Stretching zero-point energy of (E)-1,2-dichloroethylene

Consider the 5 bonds of (E)-1,2-dichloroethylene (SMILES Cl/C=C/Cl), leaving out all other motion: 1 and 2 are C–Cl (1.736 Å, a = 1.72 Å⁻¹); 3 is C–C (1.334 Å, a = 1.87 Å⁻¹); 4 and 5 are C–H (1.092 Å, a = 1.92 Å⁻¹). With Δrᵢ a bond's extension and aᵢ its Morse parameter, let xᵢ = aᵢΔrᵢ ∈ ℝ, pᵢ = −i∂/∂xᵢ and yᵢ = 1 − exp(−xᵢ). Wilson's kinetic matrix and B3LYP/def2-SVP force constants, rounded and without couplings under 0.4%, give symmetric matrices g and f. In cm⁻¹, H = p·gp + y·fy, with

p·gp = 5.58(p₁² + p₂²) + 9.82p₃² + 66.8(p₄² + p₅²) − 4.8(p₁p₃ + p₂p₃) − 3.9(p₁p₄ + p₂p₅) − 5.5(p₃p₄ + p₃p₅),
y·fy = 33100(y₁² + y₂²) + 70100y₃² + 38800(y₄² + y₅²) + 1100(y₁y₂ + y₁y₄ + y₂y₅) + 6400(y₁y₃ + y₂y₃) + 480(y₃y₄ + y₃y₅).

Bound its lowest eigenvalue E. All claims are about this model, not about experiment.

Bounds, including any figure marked "at least", are rounded outwards (lower ones down, upper ones up); within lower bounds, ε and d·η/2 are rounded up, and the bonds' energies down. The percentages below come from the printed numbers.

Uncoupled, each bond would be a Morse oscillator with energy √(gᵢᵢfᵢᵢ) − gᵢᵢ/4, in all 2·428.370 + 827.233 + 2·1593.219 = 4870.411. Since |2gᵢⱼpᵢpⱼ| ≤ ε(gᵢᵢpᵢ² + gⱼⱼpⱼ²) for ε = |gᵢⱼ|/√(gᵢᵢgⱼⱼ), and likewise for f, paying for the cross terms leaves the shares (0.573, 0.573, 0.134, 0.79, 0.79) of the gᵢᵢ and (0.9, 0.9, 0.856, 0.979, 0.979) of the fᵢᵢ. So E ≥ 2·307.82 + 280.66 + 2·1402.63 = 3701.56, and with one quantum in bond 3 the next level is at least 4260.93.

Completing a square with any vector field F(x) gives p·gp ≥ div F − F·g⁻¹F. Take F = N(y − η) for a matrix N with diagonal d, so that div F = Σdᵢ(1 − yᵢ), and put η = f⁻¹d/2. What remains is a quadratic form, and

E ≥ tr N − d·η/2 whenever f − Nᵀg⁻¹N ⪰ 0.

For N = diag(282.4, 282.4, 495.8, 1476.6, 1476.6) that matrix has the pivots 16500, 16300, 32900, 2840, 7.79, and E ≥ 4013.8 − 29.78. The choice N = √(gf) makes the matrix vanish. Its trace is half the sum of the harmonic frequencies 743.0, 847.9, 1654.3, 3219.7, 3231.3, which before their rounding is at least 4848.11. It has d = (411.69, 411.69, 808.60, 1608.07, 1608.07) and η = (0.00529, 0.00529, 0.00514, 0.0206, 0.0206), whose unrounded values give d·η/2 ≤ 37.41.

From above, take the product of exp(−bᵢ(1 − mᵢ)xᵢ + bᵢyᵢ), with b = (77.02, 77.02, 84.49, 24.1, 24.1) and means ⟨y⟩ = m = (0.00555, 0.00555, 0.00527, 0.0206, 0.0206). Its energy is 2416.76 (kinetic) + 2416.82 (variances) + 37.68 (m·fm). Ritz's method multiplies it by polynomials in y. Each distance below is to the best opposite bound, 4810.70 or 4810.87, relative to the anharmonic correction 37.41.

method | bound | distance | time
N diagonal | ≥ 3984.02 | 2210% | 30 ms
N on bonds that meet (17 entries) | ≥ 4791.0 | 53% | 30 ms
N full (25 entries) | ≥ 4810.70 | 0.45% | 20 ms
degree 0 (1 function) | ≤ 4871.3 | 162% | 40 ms
degree 2 (21 functions) | ≤ 4814.3 | 9.6% | 40 ms
degree 4 (126 functions) | ≤ 4811.07 | 0.99% | 50 ms
degree 6 (462 functions) | ≤ 4810.88 | 0.48% | 60 ms
degree 8 (1287 functions) | ≤ 4810.87 | 0.45% | 70 ms

Temple's inequality cannot start, since 4260.93 is 550 below the trial energy. So 4810.70 ≤ E ≤ 4810.87 for (E)-1,2-dichloroethylene, and the uncoupled value is too high by at least 59.

Forcing some entries of N to zero, and maximizing its trace again, shows what the 5 kinds of pair with the largest |NᵢⱼNⱼᵢ| are worth; the loss is the fall in the lower bound. Couplings are relative to the geometric mean of the diagonal, and the correlation of the y's is the Ritz state's.

pairs | bonds | in g | in f | correlation | loss
(1,3) (2,3) | C–Cl, C–C | −0.324 | 0.066 | −0.194 | 240
(3,4) (3,5) | C–C, C–H | −0.107 | 0.005 | −0.054 | 150
(1,4) (2,5) | C–Cl, C–H | −0.101 | 0.015 | −0.051 | 140
(1,2) | C–Cl, C–Cl | 0 | 0.017 | −0.028 | 16
(1,5) (2,4) | C–Cl, C–H | 0 | 0 | −0.003 | 4.3

For other masses, recalculate the full N, and the Ritz value at degree 8 with b and m adapted to the new g. A deuteron on bond 4 makes g₄₄ = 35.99 and 4385.12 ≤ E ≤ 4385.30.

Gaps and ratios use the printed bounds unless stated. Intermediate decimals and uncertified values are each rounded from full precision. The final lower bound is that of the full N, kept to eight decimals.